Li₃He¹⁰⁺ as a chain of two pairs: a lower bound from the local energy of a combination of Slater functions

An electron moves around these fixed nuclei, with positions (x, y, z) in bohr:
  1: charge 2 at (0, 0, −1.062)
  2: charge 3 at (0, 0, −0.562)
  3: charge 3 at (0, 0, 0.188)
  4: charge 3 at (0, 0, 0.688)
E is the ground-state energy. In atomic units, without the constant repulsion between the nuclei, H = −∇²/2 + V, where V is the sum over the nuclei of −(charge)/(distance from the nucleus). Write Δ for ∇².
A variational calculation with many Gaussians gives E ≈ −16.25 (computed). The task is to prove a lower bound without a basis set.

Terms that are alike share a coefficient, and are written as sums:
  Σ is over all the nuclei
  Σ_B is over nucleus 2
  Σ_C is over nucleus 3
  Σ_L is over the pair (3, 4), 0.50 apart
  Σ_M is over the pair (2, 3), 0.75 apart
Inside a sum, a is the electron's distance from the first nucleus and b from the second. So |∇a| = 1 and Δa = 2/a, and c = ∇a·∇b is the cosine of the angle between the directions to the two nuclei. Also r² = x² + y² + z².

For a positive function P, which may have cusps but no kink across a surface, the local energy of φ = P is
  W = Hφ/φ = V − ΔP/(2P).
For any state ψ, integration by parts gives ⟨ψ|H − W|ψ⟩ = ∫|∇ψ − ψ∇φ/φ|²/2 ≥ 0, so E ≥ inf W (Barta's inequality). If P is a linear combination of fixed functions, W ≥ a given bound is one linear constraint on the coefficients for each point, so the best bound comes from linear programs, and needs no integrals. Only a few constraints are active. Adding a multiple of f to P changes W at the rate ((V − W)f − Δf/2)/P. The sum of these rates, weighted by the active constraints' Lagrange multipliers, is the rate at which the best bound starts to change, so it gives the coefficient's sign. The exception is an f that outgrows P far away, as a negative coefficient would then make P negative. Limits are for ε → 0⁺. Where W diverges, the constraint is that its leading coefficient is not negative, and the rates are those of that coefficient. The rates use the printed coefficients. Multipliers and optimized values are only computed. The multipliers add up to 1, apart from those where W diverges, and negligible ones are left out. “Proved” means that P > 0 and W ≥ the bound were verified for all configurations by interval arithmetic on boxes, with 1/r as a coordinate far away, and with each pole bounded through its coefficient. Proved bounds are rounded down, and the gaps and their percentages come from the bounds and E as printed.

Far away, W tends to −k²/2 if P falls off as exp(−kr), so the bound can only approach E if k ≤ √(−2E) ≈ 5.70. Start with equal orbitals on all the nuclei, P = Σ(exp(−5.1a)). At a nucleus, W has a pole with coefficient 5.1/P minus the charge. For one nucleus of each kind:
  nucleus 1: P ≈ 1.080, coefficient 2.722
  nucleus 2: P ≈ 1.102, coefficient 1.628
  nucleus 3: P ≈ 1.102, coefficient 1.628
  nucleus 4: P ≈ 1.080, coefficient 1.722
No pole is negative, and E ≥ −21.7 is proved, which leaves a gap of 5.5 to the computed E. W is lowest at (0, 0, −0.18), 0.37 from nucleus 3, which is constraint (1).

Each new term comes from a scan of simple ones, with exponents and constants sized from the variational calculation. Every candidate in turn is added, with all the coefficients roughly optimized, and is set aside if that fails or makes them very large. One of the rest is picked by how close its bound comes to the computed E, with a penalty for a long formula. The other candidates shown are sampled afterwards, favouring those that gain, but leaving out any that beat it or nearly tie. Pairs of the candidates shown are tried too, though some may be skipped. A pair is kept only if it looks clearly better than those tried that include the term picked and have no tiny coefficient. These tries are reported only when they are adopted.

Round 1. About 130 candidates are tried for a term βf, including these:
  f = Σ_C(a exp(−5.1a)), Δf = Σ_C((2/a − 20.4 + 26.01a) exp(−5.1a)). It outgrows P far away, so β ≥ 0.
  f = Σ_M(exp(−7.5a − 7.5b)), Δf = Σ_M((−15/a − 15/b + 112.5(1 + c)) exp(−7.5a − 7.5b)).
  f = Σ_B(exp(−5.1a)), Δf = Σ_B((26.01 − 10.2/a) exp(−5.1a)).
  f = Σ_M(exp(−4.08a − 1.02b)), Δf = Σ_M((−8.16/a − 2.04/b + 1.0404(17 + 8c)) exp(−4.08a − 1.02b)).
  f = Σ_M(b exp(−5.1a)), Δf = Σ_M((2/b − 10.2b/a + 26.01b − 10.2c) exp(−5.1a)). It outgrows P far away, so β ≥ 0.
  f = Σ_M((a + b)² exp(−2.55a − 2.55b)), Δf = Σ_M((4(a + b)/a − 5.1(a + b)²/a + 4(a + b)/b − 5.1(a + b)²/b + 4(1 + c) − 20.4(1 + c)(a + b) + 13.005(1 + c)(a + b)²) exp(−2.55a − 2.55b)). It outgrows P far away, so β ≥ 0.
With all the coefficients optimized again:
  f | rate at (1) | best β | bound
  Σ_C(a exp(−5.1a)) | 1.3 | 1.8 | −20.3
  Σ_M(exp(−7.5a − 7.5b)) | 0.45 | 1.4 | −21.2
  Σ_B(exp(−5.1a)) | 0.13 | no gain (meaning under about 1% of what is left to gain)
  Σ_M(exp(−4.08a − 1.02b)) | 4.0 | 0.14 | −21.2
  Σ_M(b exp(−5.1a)) | −3.4 | no gain
  Σ_M((a + b)² exp(−2.55a − 2.55b)) | −0.17 | no gain
Keep Σ_C(a exp(−5.1a)), so that P = Σ(exp(−5.1a)) + β Σ_C(a exp(−5.1a)).
With β = 1.7, E ≥ −20.4 is proved, which leaves a gap of 4.2.
At the optimum, the active constraints are:
  (1) (0, 0, 0.44), 0.25 from nuclei 3 and 4: multiplier 1
  (2) (ε, 0, 0.188), on nucleus 3: the coefficient of 1/ε in W, multiplier 0.39

Round 2. About 130 candidates are tried for a term γf, including these:
  f = z exp(−10√(0.1 + r²)), Δf = (100r²z/(0.1 + r²) + 10r²z/((0.1 + r²)√(0.1 + r²)) − 50z/√(0.1 + r²)) exp(−10√(0.1 + r²)).
  f = Σ_M((a² − b²) exp(−10a)), Δf = Σ_M((−60a + 20b²/a + 100a² − 100b² + 40bc) exp(−10a)).
  f = z² exp(−10√(0.1 + r²)), Δf = (2 + 100r²z²/(0.1 + r²) + 10r²z²/((0.1 + r²)√(0.1 + r²)) − 70z²/√(0.1 + r²)) exp(−10√(0.1 + r²)).
  f = Σ_M((b² − a²) exp(−10b)), Δf = Σ_M((20a²/b − 60b − 100a² + 40ac + 100b²) exp(−10b)).
  f = Σ_M((a² − b²) exp(−15a)), Δf = Σ_M((−90a + 30b²/a + 225a² − 225b² + 60bc) exp(−15a)).
With all the coefficients optimized again:
  f | rates at (1), (2) | weighted sum | best γ | bound
  z exp(−10√(0.1 + r²)) | −0.0026, −0.013 | −0.0077 | −22 | −20.1
  Σ_M((a² − b²) exp(−10a)) | −0.0020, −0.00087 | −0.0023 | no gain
  z² exp(−10√(0.1 + r²)) | 0.016, −0.0025 | 0.015 | 37 | −19.9
  Σ_M((b² − a²) exp(−10b)) | 0.26, −3.5 | −1.1 | −0.30 | −20.1
  Σ_M((a² − b²) exp(−15a)) | −0.000033, −0.000020 | −0.000041 | no gain
Keep z² exp(−10√(0.1 + r²)), so that P = Σ(exp(−5.1a)) + β Σ_C(a exp(−5.1a)) + γz² exp(−10√(0.1 + r²)).
With γ = 37 and β = 1.6, E ≥ −20 is proved, which leaves a gap of 3.8.
At the optimum, the active constraints are:
  (1) (0, 0, 0.46), 0.23 from nucleus 4: multiplier 0.87
  (2) (0, 0, −0.04), 0.23 from nucleus 3: multiplier 0.13
  (3) (ε, 0, 0.188), on nucleus 3: the coefficient of 1/ε in W, multiplier 0.37

Round 3. So far k = 5.1. Try other values in P = Σ(exp(−ka)) + β Σ_C(a exp(−ka)) + γz² exp(−10√(0.1 + r²)), optimizing the coefficients for each:
  k = 4.1: −20.2
  k = 4.5: −20.0
  k = 4.9: −19.9
  k = 5.1: −19.9
  k = 5.3: −19.8
  k = 5.7: −20.2
Keep k = 5.3, so that P = Σ(exp(−5.3a)) + β Σ_C(a exp(−5.3a)) + γz² exp(−10√(0.1 + r²)).
With γ = 40 and β = 1.9, E ≥ −19.9 is proved, which leaves a gap of 3.7.
At the optimum, the active constraints are:
  (1) (0, 0, 0.464), 0.22 from nucleus 4: multiplier 0.88
  (2) (0, 0, −0.04), 0.23 from nucleus 3: multiplier 0.12
  (3) (ε, 0, 0.188), on nucleus 3: the coefficient of 1/ε in W, multiplier 0.38

Round 4. About 130 candidates are tried for a term δf, including these:
  f = Σ_C(exp(−5.3a)), Δf = Σ_C((28.09 − 10.6/a) exp(−5.3a)).
  f = Σ_M((a − b) exp(−5.3a)), Δf = Σ_M((2/a − 10.6(a − b)/a − 2/b + 10.6(c − 1) + 28.09(a − b)) exp(−5.3a)).
  f = Σ_M(exp(−7.5a − 7.5b)).
  f = z² exp(−5.3√(0.5 + r²))/(0.5 + r²), Δf = (2/(0.5 + r²) − 37.1z²/((0.5 + r²)√(0.5 + r²)) − 14z²/(0.5 + r²)² + 28.09r²z²/(0.5 + r²)² + 26.5r²z²/((0.5 + r²)²√(0.5 + r²)) + 8r²z²/(0.5 + r²)³) exp(−5.3√(0.5 + r²)).
  f = Σ_L(exp(−7.5a − 7.5b)), Δf = Σ_L((−15/a − 15/b + 112.5(1 + c)) exp(−7.5a − 7.5b)).
  f = Σ_L(exp(−5a − 5b)), Δf = Σ_L((−10/a − 10/b + 50 + 50c) exp(−5a − 5b)).
  f = Σ_L(ab exp(−2.65a − 2.65b)), Δf = Σ_L((2a/b + 2b/a − 5.3a(2 + c) − 5.3b(2 + c) + 2c + 14.045ab(1 + c)) exp(−2.65a − 2.65b)). It outgrows P far away, so δ ≥ 0.
With all the coefficients optimized again:
  f | rates at (1), (2), (3) | weighted sum | best δ | bound
  Σ_C(exp(−5.3a)) | −1.16, 2.34, 2.03 | 0.031 | no gain
  Σ_M((a − b) exp(−5.3a)) | −0.066, 1.3, −0.021 | 0.090 | no gain
  Σ_M(exp(−7.5a − 7.5b)) | −0.0072, 0.29, 0.014 | 0.034 | 7.8 | −19.78
  z² exp(−5.3√(0.5 + r²))/(0.5 + r²) | 0.038, −0.085, −0.0037 | 0.022 | 14 | −19.61
  Σ_L(exp(−7.5a − 7.5b)) | 1.8, −0.11, 0.094 | 1.6 | 2.8 | −18.96
  Σ_L(exp(−5a − 5b)) | 3.8, −0.43, 0.14 | 3.3 | 0.26 | −19.01
  Σ_L(ab exp(−2.65a − 2.65b)) | −0.097, −0.014, −0.12 | −0.13 | no gain
Keep Σ_L(exp(−7.5a − 7.5b)), so that P = Σ(exp(−5.3a)) + β Σ_C(a exp(−5.3a)) + γz² exp(−10√(0.1 + r²)) + δ Σ_L(exp(−7.5a − 7.5b)).
With δ = 3, γ = 20 and β = 2.2, E ≥ −19.1 is proved, which leaves a gap of 2.9.

So far, P = Σ(exp(−5.3a)) + 2.2 Σ_C(a exp(−5.3a)) + 20z² exp(−10√(0.1 + r²)) + 3 Σ_L(exp(−7.5a − 7.5b))
gives E ≥ −19.1. The gap is 18% of the binding energy, −E.

The search went further. Those steps are left out, as each gained little or was not proved, but they did lead to a better bound. The best one proved is E ≥ −18.9, which leaves a gap of 2.7, and comes from
  P = Σ(exp(−5.3a)) + 2 Σ_C(a exp(−5.3a)) + 13z² exp(−10√(0.1 + r²)) + 2 Σ_L(exp(−7.5a − 7.5b)) + 2 Σ_C(a² exp(−5.3a)).